Which orbitals give the best lower bound from a few operators: two B–N π bonds and one N–H σ bond of iminoborane

Iminoborane (BH₂N, SMILES B=N). It lies along z. Bond lengths in Å: B–N 1.24; N–H4 0.99. We keep 6 electrons in 6 atom-centred combinations of RHF/cc-pVDZ orbitals, and freeze the other 8. They are 1 = sp(N→H4), 2 = s(H4), 3 = px(B), 4 = px(N), 5 = py(B), 6 = py(N).

Let a_p and b_p remove an up and a down electron from orbital p, and E_pq = a_p†a_q + b_p†b_q. Then H = Σ h_pq E_pq + ½ Σ (pq|rs) (E_pq E_rs − δ_qr E_ps) is defined by these rounded integrals, with h_pq = h_qp and (pq|rs) = (qp|rs) = (rs|pq). Any others are set to zero. That can drop small repulsion integrals. With that and the rounding, this H is only a model of the active space. Energies are in millihartree.
h11 = −3559, h22 = −2296, h33 = −1776, h44 = −3132, h55 = −1776, h66 = −3132, h12 = −440, h34 = −122, h56 = −122
(11|11) = 978, (11|22) = 547, (11|33) = 305, (11|44) = 723, (11|55) = 305, (11|66) = 723, (22|22) = 798, (22|33) = 210, (22|44) = 413, (22|55) = 210, (22|66) = 413, (33|33) = 495, (33|44) = 340, (33|55) = 443, (33|66) = 330, (44|44) = 723, (44|55) = 330, (44|66) = 649, (55|55) = 495, (55|66) = 340, (66|66) = 723
(12|12) = 17, (13|13) = 3, (14|14) = 84, (15|15) = 3, (16|16) = 84, (24|24) = 6, (26|26) = 6, (34|34) = 7, (35|35) = 26, (46|46) = 37, (56|56) = 7
(11|12) = −3, (11|34) = −26, (11|56) = −26, (22|12) = 26, (22|34) = −6, (22|56) = −6, (33|12) = −4, (33|34) = −3, (33|56) = −3, (44|12) = −14, (44|34) = −13, (44|56) = −12, (55|12) = −4, (55|34) = −3, (55|56) = −3, (66|12) = −14, (66|34) = −12, (66|56) = −13
(12|34) = 2, (12|56) = 2, (13|14) = −12, (14|23) = 2, (14|24) = 4, (15|16) = −12, (16|25) = 2, (16|26) = 4, (34|56) = 5, (35|46) = 5

E₀ is the lowest energy of this finite-basis H for 6 electrons with total spin 0. ⟨H⟩ is linear in the moments γ_pq = ⟨E_pq⟩ and Γ(pq|rs) = ⟨E_pq E_rs⟩ − δ_qr γ_ps, the spin-free one- and two-electron reduced density matrices (RDMs). As H is real, we can take the state to be real, with γ_pq = γ_qp and Γ(pq|rs) = Γ(rs|pq) = Γ(qp|sr). Minimizing ⟨H⟩ over all values of the moments that meet a chosen set of necessary conditions is a semidefinite program, and gives a lower bound (the variational 2-RDM method, or bootstrap).

Our operators are the excitations E_pq, the triplet excitations M_pq = √6 b_p†a_q, the singlet pairs S_pq = b_q a_p + b_p a_q, the triplet pairs T_pq = √6 a_q a_p, the hole pairs S† and T†, and c_p = √2 a_p and c†. The square roots only clear fractions. Averaging a state over all directions of its spin leaves γ and Γ unchanged, so we always do so, for trial states too. Then γ and Γ determine the averages of our operators' products. Normal ordering gives
⟨E_pq†E_rs⟩ = δ_pr γ_qs + Γ(qp|rs)
⟨S_pq†S_rs⟩ = Γ(pr|qs) + Γ(ps|qr)

The N-representability conditions that we impose are:
- Sum rules, two for the number of electrons and one for the total spin: Σ γ_pp = 6, Σ_r Γ(pq|rr) = 5γ_pq and Σ_r Γ(pr|rq) = −γ_pq.
- Box bounds: 0 ≤ γ_pp ≤ 2, 0 ≤ Γ(pp|qq) ≤ 4, and any other γ is within ±1 and Γ within ±2.
- ⟨A†A⟩ ≥ 0 for each single operator A above.
- The square O†O has ⟨O†O⟩ ≥ 0 for every real combination O of the operators in a chosen basis, so that their moment matrix ⟨A†B⟩ is positive semidefinite. It has a block for each type of operator, and the constant 1 counts as type E. Complete blocks give the P (S, T), Q (S†, T†) and G (E, M) conditions.

This H is small enough to diagonalize, so we do that first. To make a trial state, we take the main kets of the exact lowest state, and optimize and round their amplitudes. This trial state, which we don't normalize, gives an upper bound. In its kets, pq creates the singlet pair a_p†b_q† + a_q†b_p†, and pp creates a_p†b_p†.
ψ = 50|11 34 66⟩ + 50|11 44 56⟩ + 47|11 44 66⟩ + 46|12 44 66⟩ + 45|12 34 66⟩ + 45|12 44 56⟩ + 35|11 34 56⟩ + 31|22 44 66⟩ + 28|11 33 66⟩ + 28|11 44 55⟩ + 27|22 34 66⟩ + 27|22 44 56⟩ + 26|12 34 56⟩ + 22|12 33 66⟩ + 22|12 44 55⟩ + 14|22 34 56⟩ + 13|11 33 56⟩ + 13|11 34 55⟩ + 12|22 33 66⟩ + 12|22 44 55⟩ + 8|12 33 56⟩ + 8|12 34 55⟩ + 4|22 33 56⟩ + 4|22 34 55⟩ + 3|11 33 55⟩ + 3|14 23 66⟩ + 3|16 25 44⟩ + 2|11 35 46⟩ + 2|13 26 45⟩ + 2|15 24 36⟩
Its energy is U ≈ −11019.207, and its correlation energy, counted from the determinant of its most occupied natural orbitals, is 70. The orbitals hold 1.27, 0.73, 0.60, 1.40, 0.60 and 1.40 electrons. By the gap we mean U minus the lower bound, and by a gain or loss a rise or fall of the lower bound. We also solve with complete blocks beforehand, and use that bound and E₀ to judge our progress and decide when to stop.

We start with these operators in the basis:
Complete blocks: M, S†, T, T†
The bound is then −11251.8.

A complete block is the same condition in any orbitals, but a few operators are not, and nor are the box bounds. We add up to 11 operators in these orbitals, and then start again in localized orbitals that span the same space. To set that budget, we made a first run in each set of orbitals, not shown here. Each could go past 10 operators while its gap was still large, but had to stop once it had 22 or more. They added 11 and 11 respectively. We took the smallest number, but at least 10. At each step we look for single operators or small groups that would rule out the current minimizer, and shortlist them, mainly by cheap estimates that use ψ. We try each candidate by solving again, and keep the one that raises the bound most per operator. Those that we show or work through are picked afterwards: the winner, and a sample that favours large gains and violations. Choices are made before rounding, and ties or very near ties are broken arbitrarily. Gains, losses and computed bounds follow from the rounded gaps, so a very small gain or loss shows as zero. Moments, matrix entries, weights and other diagnostics are each rounded from unrounded values, so they can disagree in the last digits, or show as zero when small. Numbers are computed in floating point unless they are called proved. Proved bounds are rounded outwards, and the windows between them come from the printed numbers, as do percentages. By the minimizer we mean the optimal moments, taken near their analytic centre if they aren't unique.

In tables, O combines the new operators, and perhaps some already in the basis, so that its square has a negative average at the minimizer.

Steps 1 to 4, showing only what we keep:
step | gap | add | O | ⟨O†O⟩ | in ψ | gain
1 | 232.6 | E22, E33, E66 | E66 − 0.9 E33 − 0.8 E22 | −1.6 | 0.71 | 79.8
2 | 152.8 | E65 | E33 − E66 + 0.8 E65 | −0.50 | 0.18 | 45.8
3 | 107.0 | E11, E55 | E11 − E55 − 0.9 E33 | −0.87 | 0.77 | 40.6
4 | 66.4 | E43 | E33 + 0.8 E43 − 0.6 E11 − 0.5 E66 | −0.31 | 0.16 | 23.2

The dual solution is a certificate: it writes ⟨H⟩ as the bound plus nonnegative terms, such as weighted squares. A term's slack is its value in ψ, so the slacks add up to the gap and show where the bound, or ψ, falls short. In a tight certificate, an operator's square can therefore have a large weight only if the operator nearly annihilates ψ. A certificate's split into squares isn't unique, so squares that we quote in different places can come from different splits.

Step 5. The gap is 43.2. We try 14 candidates, and show 7.
Slack in each block or other part of the certificate, leaving out any that rounds to zero: E 17.1, M 16.6, S† 6.4, T 1.6, T† 1.5.
(a) The minimizer has Γ(44|55) = 1.024 (0.93 in ψ), Γ(44|44) = 0.73 (0.90 in ψ), γ44 = 1.32 (1.40 in ψ), γ55 = 0.650, Γ(44|56) = 1.211, Γ(55|55) = 0.090, Γ(55|56) = 0.226 and Γ(56|65) = 0.49. For O = E55 − 0.9 E44 + 0.8 E65,
⟨O†O⟩ = [γ55 + Γ(55|55)] + 0.81[γ44 + Γ(44|44)] + 0.64[γ55 + Γ(56|65)] − 1.8Γ(44|55) + 1.6Γ(55|56) − 1.44Γ(44|56) = 0.740 + 1.661 + 0.730 − 1.843 + 0.362 − 1.744 = −0.094, against 0.13 in ψ.
Adding E44 gains 6.4.
(b) The minimizer has Γ(33|66) = 1.01 (0.93 in ψ). For A = E33, B = E66, C = E43 and D = E56,
⟨A†A⟩ = γ33 + Γ(33|33) = 0.753
⟨A†B⟩ = Γ(33|66) = 1.014, ⟨B†B⟩ = γ66 + Γ(66|66) = 2.241
⟨A†C⟩ = Γ(33|34) = 0.224, ⟨B†C⟩ = Γ(34|66) = 1.235, ⟨C†C⟩ = γ33 + Γ(34|43) = 1.202
⟨A†D⟩ = Γ(33|56) = 0.533, ⟨B†D⟩ = Γ(56|66) = 0.633, ⟨C†D⟩ = Γ(34|56) = 0.604, ⟨D†D⟩ = γ66 + Γ(56|65) = 1.87
So O = A − 0.8B + 0.7C − 0.26D has ⟨O†O⟩ = −0.023, against 0.058 in ψ.
Adding E56 gains 14.0.
Gains from other candidates: E12 → 5.1; E21 → 5.7; S12 and S22 → 1.0; S12, S22 and S33 → 1.2; S35 and S36 → 0.4.
We keep E56, which moves an electron from py(N) to py(B). The operator E56 − 1.6 E55 takes an electron from the antibonding combination of py(N) and py(B), φ6 − 1.6φ5 (where φ_p is orbital p), which holds only 0.05 electrons. So its square averages to only 0.24 in ψ, against 1.9 for E56 alone. The new certificate has E56 in the square of E33 + 0.91 E55 − 0.71 E66 − 0.39 E56 + …, with weight 115, and its cross terms with E56 supply −82 of the coefficient −244 of γ56 in ⟨H⟩.

Step 6. The gap is 29.24. We try 12 candidates, and show 8.
Slack by part: E 9.7, M 11.4, S† 5.6, T 1.3, T† 1.2.
(a) The minimizer has Γ(11|33) = 0.90 (0.78 in ψ) and Γ(11|11) = 0.704 (0.736 in ψ). For A = E11, B = E12, C = E33 and D = E55,
⟨A†A⟩ = γ11 + Γ(11|11) = 1.971
⟨A†B⟩ = γ12 + Γ(11|12) = 1.565, ⟨B†B⟩ = γ22 + Γ(12|21) = 1.282
⟨A†C⟩ = Γ(11|33) = 0.897, ⟨B†C⟩ = Γ(12|33) = 0.564, ⟨C†C⟩ = γ33 + Γ(33|33) = 0.75
⟨A†D⟩ = Γ(11|55) = 0.808, ⟨B†D⟩ = Γ(12|55) = 0.525, ⟨C†D⟩ = Γ(33|55) = 0.29, ⟨D†D⟩ = γ55 + Γ(55|55) = 0.67
So O = A − 0.9B − 0.4C − 0.3D has ⟨O†O⟩ = −0.071, against 0.049 in ψ.
Adding E12 gains 6.70.
(b) The minimizer has Γ(11|11) = 0.704 (0.736 in ψ), Γ(11|12) = 0.6297 (0.624 in ψ; coefficient −6 in ⟨H⟩, counting every term with this moment), Γ(11|22) = 0.556 and Γ(12|21) = 0.555. For O = S12 − 0.9 S11,
⟨O†O⟩ = [Γ(11|22) + Γ(12|21)] + 1.62Γ(11|11) − 3.6Γ(11|12) = 1.1110 + 1.1405 − 2.2669 = −0.0154, against 0.012 in ψ.
Adding S11 and S12 gains 0.24.
(c) The minimizer has Γ(22|22) = 0.160 (0.193 in ψ) and Γ(12|12) = 0.346. For O = S22 − 0.5 S11,
⟨O†O⟩ = 2Γ(22|22) + 0.5Γ(11|11) − 2Γ(12|12) = 0.320 + 0.352 − 0.692 = −0.020, against 0.011 in ψ.
Adding S11 and S22 gains 0.85.
Gains from other candidates: the constant → 3.05; E12 and E44 → 9.04; E34 → 3.03; E35, E36 and E45 → 0.92; E44 → 3.05.
We keep E12, which moves an electron from s(H4) to sp(N→H4). The operator E12 − 0.8 E11 takes an electron from the antibonding combination of s(H4) and sp(N→H4), φ2 − 0.8φ1, which holds only 0.020 electrons. So its square averages to only 0.036 in ψ, against 1.3 for E12 alone. The new certificate has E12 in the square of E11 − 0.86 E55 − 0.67 E33 − 0.42 E12 + …, with weight 151.

Step 7. The gap is 22.54. We try 9 candidates, and show 6.
add | O | ⟨O†O⟩ | in ψ | gain
1 | E11 + E22 − 0.2 E66 − 0.1 E56 − 1.6 | −0.010 | 0.0038 | 2.34
E21 | E11 − 0.9 E12 − 0.8 E22 + 0.5 E21 − 0.3 E33 − 0.2 E55 | −0.024 | 0.022 | 0.87
E34 | E11 − E33 − 0.9 E12 + 0.4 E34 − 0.3 E55 | −0.047 | 0.058 | 3.36
E44 | E44 − 0.9 E43 − 0.8 E22 − 0.5 E11 + 0.5 E66 | −0.076 | 0.057 | 2.34
S12, S22 | S22 − 0.6 S12 | −0.022 | 0.0034 | 0.32
S55, S56 | S55 − 0.4 S56 | −0.0021 | 0.013 | 0.00
We keep E34, which moves an electron from px(N) to px(B). The operator E34 − 1.6 E33 takes an electron from the antibonding combination of px(N) and px(B), φ4 − 1.6φ3, which holds only 0.05 electrons. So its square averages to only 0.24 in ψ, against 1.9 for E34 alone. The new certificate has E34 in the square of E33 − 0.67 E11 + 0.55 E43 − 0.19 E34 + …, with weight 175, and its cross terms with E34 supply −68 of the coefficient −244 of γ34 in ⟨H⟩.

Step 8. The gap is 19.18. We try 3 candidates.
Terms with most slack, taking at most one from each block: the square of E33 − 0.72 E11 + 0.69 E55 − 0.45 E66 + … with weight 182 has 2.9; the square of S11† − 0.59 S22† + 0.31 S44† + 0.29 S66† + … with weight 97 has 2.8; the square of M11 − 0.75 M12 + 0.41 M21 + 0.27 M66 + … with weight 138 has 1.7.
add | O | ⟨O†O⟩ | in ψ | gain
1 | E55 + 0.5 E65 + 0.3 E33 − 0.24 E56 + 0.1 E22 − 1.1 | −0.017 | 0.0053 | 3.75
E21 | E11 − E12 − E22 + 0.7 E21 − 0.2 E34 − 0.2 E55 | −0.026 | 0.018 | 1.14
E44 | E44 − 0.9 E43 − 0.6 E55 − 0.3 E22 | −0.090 | 0.057 | 3.75
We keep the constant.

With 11 operators added, the bound is −11034.64 and the gap is 15.43.

The sum-of-squares certificate for the conditions that we chose, rounded to rational numbers and verified in exact arithmetic, proves E₀ ≥ −11034.64. These are some of its main squares:
weight | operator | slack
325 | E55 + 0.55 E33 + 0.42 E65 − 1.56 + … | 1.6
137 | M11 − 0.56 M12 + 0.54 M21 + 0.29 M55 + … | 1.2
63 | M55 + 0.52 M66 + 0.48 M22 + 0.45 M65 + … | 0.7
The operator M11 + 0.8 M21 puts an electron into the bonding combination of sp(N→H4) and s(H4), φ1 + 0.8φ2, which already holds 1.98 electrons. So its square averages to only 0.026 in ψ, against 1.6 for M11 alone.

With the trial state, we have proved −11034.64 ≤ E₀ ≤ −11019.20, a window of 15.44, or 22% of ψ's correlation energy. Our earlier diagonalization gave E₀ ≈ −11021.15, so the lower bound is off by 13.49 and the upper by 1.95.

Now take localized orbitals. In terms of the first set of orbitals χ, they are:
1 = σ(N–H4) ≈ 0.80χ1 + 0.60χ2
2 = πx(B–N) ≈ 0.53χ3 + 0.85χ4
3 = πy(B–N) ≈ 0.53χ5 + 0.85χ6
4 = πx*(B–N) ≈ 0.85χ3 − 0.53χ4
5 = πy*(B–N) ≈ 0.85χ5 − 0.53χ6
6 = σ*(N–H4) ≈ 0.60χ1 − 0.80χ2
The integrals are rounded afresh, so E₀ may change a little:
h11 = −3528, h22 = −2862, h33 = −2862, h44 = −2046, h55 = −2046, h66 = −2328, h16 = −482, h24 = 555, h35 = 555
(11|11) = 786, (11|22) = 490, (11|33) = 490, (11|44) = 375, (11|55) = 375, (11|66) = 696, (22|22) = 539, (22|33) = 492, (22|44) = 447, (22|55) = 417, (22|66) = 444, (33|33) = 539, (33|44) = 417, (33|55) = 447, (33|66) = 444, (44|44) = 466, (44|55) = 428, (44|66) = 342, (55|55) = 466, (55|66) = 342, (66|66) = 691
(12|12) = 38, (13|13) = 38, (14|14) = 24, (15|15) = 24, (16|16) = 166, (23|23) = 24, (24|24) = 114, (25|25) = 11, (26|26) = 18, (34|34) = 11, (35|35) = 114, (36|36) = 18, (45|45) = 19, (46|46) = 14, (56|56) = 14
(11|16) = 69, (11|24) = −157, (11|35) = −157, (22|16) = 114, (22|24) = −102, (22|35) = −88, (33|16) = 114, (33|24) = −88, (33|35) = −102, (44|16) = 85, (44|24) = −7, (44|35) = −11, (55|16) = 85, (55|24) = −11, (55|35) = −7, (66|16) = 11, (66|24) = −137, (66|35) = −137
(12|14) = −29, (12|26) = 21, (12|46) = −19, (13|15) = −29, (13|36) = 21, (13|56) = −19, (14|26) = −17, (14|46) = 16, (15|36) = −17, (15|56) = 16, (16|24) = −52, (16|35) = −52, (23|25) = −7, (23|34) = −7, (23|45) = 15, (24|35) = 91, (25|34) = 11, (25|45) = 2, (26|46) = −15, (34|45) = 2, (36|56) = −15

As before, we first diagonalize H, solve with complete blocks, and make a trial state:
ψ = 200|11 22 33⟩ − 22|11 22 55⟩ − 22|11 33 44⟩ − 16|22 33 66⟩ − 12|11 24 35⟩ + 5|11 22 35⟩ + 5|11 24 33⟩ + 4|11 23 45⟩ + 3|11 24 55⟩ + 3|11 35 44⟩ + 3|11 44 55⟩ − 3|12 33 46⟩ − 3|13 22 56⟩ − 2|11 22 66⟩ − 2|11 33 66⟩ + 2|16 22 35⟩ + 2|16 24 33⟩ − 2|22 33 44⟩ − 2|22 33 55⟩ + 2|22 55 66⟩ + 2|33 44 66⟩ − |16 24 55⟩ − |16 35 44⟩ + |24 35 66⟩
Its energy is U ≈ −11023.007, and its correlation energy, counted from its first ket, is 71. The orbitals hold 1.98, 1.95, 1.95, 0.05, 0.05 and 0.02 electrons.

With the same starting basis, the bound is −11256.0.

Step 1. The gap is 233.0. We try 12 candidates, and show 8.
(a) The minimizer has Γ(24|35) = −1.12 (−0.27 in ψ; coefficient 182 in ⟨H⟩) and Γ(16|35) = 0.85 (0.07 in ψ; coefficient −104 in ⟨H⟩). For A = E16, B = E24, C = E53 and D = E42,
⟨A†A⟩ = γ66 + Γ(16|61) = 0.13
⟨A†B⟩ = Γ(16|42) = 0.05, ⟨B†B⟩ = γ44 + Γ(24|42) = 0.22
⟨A†C⟩ = Γ(16|35) = 0.85, ⟨B†C⟩ = Γ(24|35) = −1.12, ⟨C†C⟩ = γ33 + Γ(35|53) = 1.81
⟨A†D⟩ = Γ(16|24) = 0.85, ⟨B†D⟩ = Γ(24|24) = −0.55, ⟨C†D⟩ = Γ(24|53) = 0.04, ⟨D†D⟩ = γ22 + Γ(24|42) = 1.81
So O = A − B − 0.7C − 0.5D has ⟨O†O⟩ = −2.5, against 0.87 in ψ.
Adding E16, E24, E42 and E53 gains 118.0.
(b) The minimizer has Γ(16|24) = 0.85 (0.07 in ψ; coefficient −104 in ⟨H⟩), γ22 = 1.79, γ66 = 0.15, Γ(16|61) = −0.02 and Γ(24|42) = 0.02. For O = E16 − 0.4 E42,
⟨O†O⟩ = [γ66 + Γ(16|61)] + 0.16[γ22 + Γ(24|42)] − 0.8Γ(16|24) = 0.13 + 0.29 − 0.68 = −0.26, against 0.28 in ψ.
Adding E16 and E42 gains 9.2.
(c) The minimizer has Γ(16|35) = 0.85 (0.07 in ψ; coefficient −104 in ⟨H⟩), γ33 = 1.79 and Γ(35|53) = 0.02. For O = E16 − 0.4 E53,
⟨O†O⟩ = [γ66 + Γ(16|61)] + 0.16[γ33 + Γ(35|53)] − 0.8Γ(16|35) = 0.13 + 0.29 − 0.68 = −0.26, against 0.28 in ψ.
Adding E16 and E53 gains 9.2.
Gains from other candidates: E16, E24 and E53 → 65.9; E16, E35 and E42 → 65.9; E24 and E61 → 3.1; E35 and E42 → 33.7; S11, S16 and S66 → 2.9.
We keep E16, E24, E42 and E53.

Step 2. The gap is 115.0. We try 14 candidates, and show 7.
Slack by part: single operators 1, E 36, M 27, S† 33, T 7, T† 11.
(a) The minimizer has Γ(24|35) = −0.73 (−0.27 in ψ; coefficient 182 in ⟨H⟩), Γ(16|24) = 0.41 (0.07 in ψ; coefficient −104 in ⟨H⟩), γ22 = 1.78, γ55 = 0.13, γ66 = 0.10, Γ(16|53) = 0.07, Γ(16|61) = 0.00, Γ(24|42) = 0.13 and Γ(35|53) = 0.01. For O = E35 − 0.7 E16 + 0.5 E42,
⟨O†O⟩ = [γ55 + Γ(35|53)] + 0.49[γ66 + Γ(16|61)] + 0.25[γ22 + Γ(24|42)] − 1.4Γ(16|53) + Γ(24|35) − 0.7Γ(16|24) = 0.14 + 0.05 + 0.48 − 0.10 − 0.73 − 0.29 = −0.45, against 0.28 in ψ.
Adding E35 gains 48.5.
(b) The minimizer has Γ(16|16) = −0.37 (−0.16 in ψ; coefficient 166 in ⟨H⟩), Γ(11|11) = 1.88 and Γ(66|66) = 0. For O = S66 + 0.2 S11,
⟨O†O⟩ = 2Γ(66|66) + 0.08Γ(11|11) + 0.8Γ(16|16) = 0.000 + 0.150 − 0.296 = −0.146, against 0.058 in ψ.
Adding S11 and S66 gains 6.6.
(c) The minimizer has Γ(16|24) = 0.414 (0.07 in ψ; coefficient −104 in ⟨H⟩), Γ(16|66) = 0.052 (0.00 in ψ; coefficient 22 in ⟨H⟩), γ66 = 0.100, Γ(16|61) = 0.002, Γ(24|66) = −0.034 and Γ(66|66) = 0. For O = E16 − 0.5 E66 − 0.2 E42,
⟨O†O⟩ = [γ66 + Γ(16|61)] + 0.25[γ66 + Γ(66|66)] + 0.04[γ22 + Γ(24|42)] − Γ(16|66) − 0.4Γ(16|24) + 0.2Γ(24|66) = 0.102 + 0.025 + 0.076 − 0.052 − 0.166 − 0.007 = −0.022, against 0.075 in ψ.
Adding E66 gains 2.0.
Gains from other candidates: E11 → 12.7; E22, E35 and E61 → 74.5; E61 → 12.5; S16 and S66 → 5.5.
We keep E35, which moves an electron from πy*(B–N) to πy(B–N). Since E35 puts an electron into the nearly full πy(B–N), it nearly annihilates ψ, and its square averages to only 0.067 there. The new certificate has E35 in the square of E24 + E35 − 0.84 E16 + 0.47 E42 + …, with weight 83, and its cross terms with E35 supply 79 of the coefficient 182 of Γ(24|35) in ⟨H⟩.

Step 3. The gap is 66.5. We try 14 candidates.
Slack by part: box bounds 1, single operators 1, E 20, M 21, S† 18, T 5, T† 1.
Terms with most slack: the square of E24 + E35 − 0.84 E16 + 0.47 E42 + … with weight 83 has 20; the square of S11† − 0.9 S16† + 0.23 S66† + 0.16 S24† + … with weight 95 has 10.
As a check, we then solve for each operator not yet in block E, with these gains: the constant → 10.7; E11 → 14.1; E12 → 0.0; E13 → 0.0; E14 → 0.0; E15 → 0.0; E21 → 0.0; E22 → 12.6; E23 → 0.0; E25 → 0.0; E26 → 0.0; E31 → 0.0; E32 → 0.0; E33 → 12.6; E34 → 0.0; E36 → 0.0; E41 → 0.0; E43 → 0.0; E44 → 11.1; E45 → 0.0; E46 → 0.0; E51 → 0.0; E52 → 0.0; E54 → 0.0; E55 → 11.1; E56 → 0.0; E61 → 11.7; E62 → 0.0; E63 → 0.0; E64 → 0.0; E65 → 0.0; E66 → 0.1.
The best of these is also the best of our candidates. We keep E11, which counts the electrons in σ(N–H4). The new certificate has E11 in the square of E24 + E35 − 0.84 E16 − 0.1 E11 + …, with weight 89.

Step 4. The gap is 52.4. We try 13 candidates, and show 9.
(a) The minimizer has Γ(16|16) = −0.35 (−0.16 in ψ; coefficient 166 in ⟨H⟩), Γ(11|11) = 1.90 and Γ(66|66) = 0. For O = S66 + 0.2 S11,
⟨O†O⟩ = 2Γ(66|66) + 0.08Γ(11|11) + 0.8Γ(16|16) = 0.000 + 0.152 − 0.280 = −0.128, against 0.058 in ψ.
Adding S11 and S66 gains 6.3.
(b) The minimizer has Γ(16|16) = −0.35 (−0.16 in ψ; coefficient 166 in ⟨H⟩) and Γ(16|24) = 0.24 (0.07 in ψ; coefficient −104 in ⟨H⟩). For A = E16, B = E61, C = E42 and D = E53,
⟨A†A⟩ = γ66 + Γ(16|61) = 0.084
⟨A†B⟩ = Γ(16|16) = −0.350, ⟨B†B⟩ = γ11 + Γ(16|61) = 1.92
⟨A†C⟩ = Γ(16|24) = 0.24, ⟨B†C⟩ = Γ(16|42) = −0.06, ⟨C†C⟩ = γ22 + Γ(24|42) = 1.92
⟨A†D⟩ = Γ(16|35) = 0.24, ⟨B†D⟩ = Γ(16|53) = −0.06, ⟨C†D⟩ = Γ(24|53) = 0.10, ⟨D†D⟩ = γ33 + Γ(35|53) = 1.92
So O = A + 0.2B − 0.1C − 0.1D has ⟨O†O⟩ = −0.030, against 0.048 in ψ.
Adding E61 gains 12.8.
Gains from other candidates: E22 → 0.2; E44 → 9.2; E44, E55 and E61 → 29.1; E44 and E61 → 22.7; E55 → 9.2; E55 and E61 → 22.7; S16 and S66 → 2.8.
We keep E61, which moves an electron from σ(N–H4) to σ*(N–H4).

Step 5. The gap is 39.6. We try 13 candidates, and show 8.
The off-diagonal moments that lower the minimizer's energy most, relative to ψ, are Γ(11|24) = 0.15 (0.06 in ψ; coefficient −314 in ⟨H⟩), Γ(11|35) = 0.15 (0.06 in ψ; coefficient −314 in ⟨H⟩) and Γ(16|16) = −0.30 (−0.16 in ψ; coefficient 166 in ⟨H⟩).
add | O | ⟨O†O⟩ | in ψ | gain
1 | E24 + E35 − 0.7 E11 + 0.34 E42 + 0.3 E53 + 1.1 | −0.082 | 0.12 | 4.9
E22, E44, E66 | E44 − E66 − 0.7 E11 + 0.7 E22 | −0.23 | 0.011 | 17.7
E33 | E16 + 0.3 E35 − 0.28 E11 + 0.27 E33 + 0.14 E61 | −0.0035 | 0.020 | 0.0
E33, E55, E66 | E55 − E66 − 0.7 E11 + 0.7 E33 | −0.23 | 0.011 | 17.7
E44 | E35 + 0.6 E44 + 0.2 E42 + 0.2 E53 − 0.1 E11 | −0.069 | 0.059 | 9.9
E55 | E24 + 0.6 E55 + 0.2 E42 + 0.2 E53 − 0.1 E11 | −0.069 | 0.059 | 9.9
S11, S66 | S66 + 0.2 S11 | −0.086 | 0.058 | 4.3
S16, S66 | S16 − S66 | −0.10 | 0.031 | 1.9
We keep E44, which counts the electrons in πx*(B–N). The new certificate has E44 in the square of E24 + E35 + 0.5 E44 − 0.33 E16 + …, with weight 115.

Step 6. The gap is 29.71. We try 13 candidates, and show 9.
add | O | ⟨O†O⟩ | in ψ | gain
1 | E24 − 0.28 E11 + 0.16 E42 + 0.1 E53 − 0.05 E61 + 0.5 | −0.010 | 0.018 | 1.23
E22, E55, E66 | E66 − 0.7 E44 + 0.6 E11 − 0.6 E22 − 0.3 E55 | −0.13 | 0.015 | 14.61
E22, E66 | E66 − 0.8 E44 + 0.7 E11 − 0.7 E22 | −0.12 | 0.006 | 7.81
E32, E34, E54 | E54 + 0.8 E32 − 0.7 E34 | −0.11 | 0.003 | 2.37
E32, E54 | E54 + 0.9 E32 | −0.059 | 0.0012 | 0.97
E55 | E24 + 0.5 E55 + 0.2 E42 + 0.1 E53 | −0.034 | 0.031 | 6.37
E55, E66 | E24 − 0.8 E66 + 0.7 E55 + 0.2 E42 | −0.091 | 0.087 | 9.50
E66 | E16 − 0.8 E66 + 0.7 E44 + 0.5 E35 + 0.1 E61 | −0.052 | 0.049 | 2.57
S11, S66 | S66 + 0.1 S11 | −0.071 | 0.0025 | 4.11
We keep E55, which counts the electrons in πy*(B–N).

Step 7. The gap is 23.34. We try 12 candidates, and show 6.
Terms with most slack: the square of M16 + 0.52 M66 + 0.29 M44 + 0.29 M55 + … with weight 86 has 4.2; the square of S16† − 0.36 S11† − 0.11 S24† − 0.11 S35† + … with weight 288 has 3.0.
Off the diagonal, the energy is lowered most by Γ(16|16) = −0.26 (−0.16 in ψ; coefficient 166 in ⟨H⟩), γ24 = 0.022 (0.029 in ψ; coefficient 1110 in ⟨H⟩) and γ35 = 0.022 (0.029 in ψ; coefficient 1110 in ⟨H⟩).
add | O | ⟨O†O⟩ | in ψ | gain
E22, E66 | E66 − 0.9 E44 + 0.6 E11 − 0.6 E22 | −0.11 | 0.013 | 8.24
E33, E66 | E66 − 0.9 E55 + 0.6 E11 − 0.6 E33 | −0.11 | 0.013 | 8.24
E66 | E66 − 0.5 E24 − 0.5 E55 − 0.4 E16 − 0.4 E44 | −0.037 | 0.064 | 3.13
S11, S66 | S66 + 0.1 S11 | −0.065 | 0.0025 | 4.06
S22, S44 | S44 + 0.1 S22 | −0.046 | 0.0033 | 0.09
S55, S66 | S66 + 0.5 S55 | −0.0086 | 0.046 | 0.10
We keep E22 and E66. The sum E22 + E44 counts the electrons in πx(B–N) and πx*(B–N) together, and that number fluctuates much less than its parts: its variance is 0.00075 in ψ, against 0.070 for E22 alone. The new certificate has E22 in the square of E66 − 0.76 E44 + 0.7 E11 − 0.67 E22 + …, with weight 78.

With 11 operators added, the bound is −11038.11 and the gap is 15.10.

The sum-of-squares certificate for the conditions that we chose, rounded to rational numbers and verified in exact arithmetic, proves E₀ ≥ −11038.12. These are some of its main squares:
weight | operator | slack
183 | E16 − 0.3 E24 − 0.25 E35 + 0.12 E61 + … | 0.6
173 | M16 − 0.11 M44 − 0.1 M22 + 0.09 M66 + … | 1.5
171 | E35 + 0.53 E24 + 0.31 E55 + 0.29 E44 + … | 1.2
To see why E16 and E61 go together, note that E16|22 33 66⟩ = E61|11 22 33⟩. These kets have amplitudes −16 and 200 in ψ, so they cancel in E16 + 0.08 E61. Its square averages to 0.0051 in ψ, against 0.018 for E16 alone.

With the trial state, we have proved −11038.12 ≤ E₀ ≤ −11023.00, a window of 15.12, or 21% of ψ's correlation energy. Our earlier diagonalization gave E₀ ≈ −11023.63, so the lower bound is off by 14.49 and the upper by 0.63.

Each set of orbitals has its own trial state, and complete blocks would leave them gaps of 6.57 and 5.21. So to compare them, we give how far each gap is above that:
operators added, at most | atom-centred orbitals | localized orbitals
0 | 226.0 | 227.8
2 | 226.0 | 227.8
4 | 100.4 | 109.8
7 | 36.6 | 34.4
9 | 15.97 | 18.13
11 | 8.86 | 9.89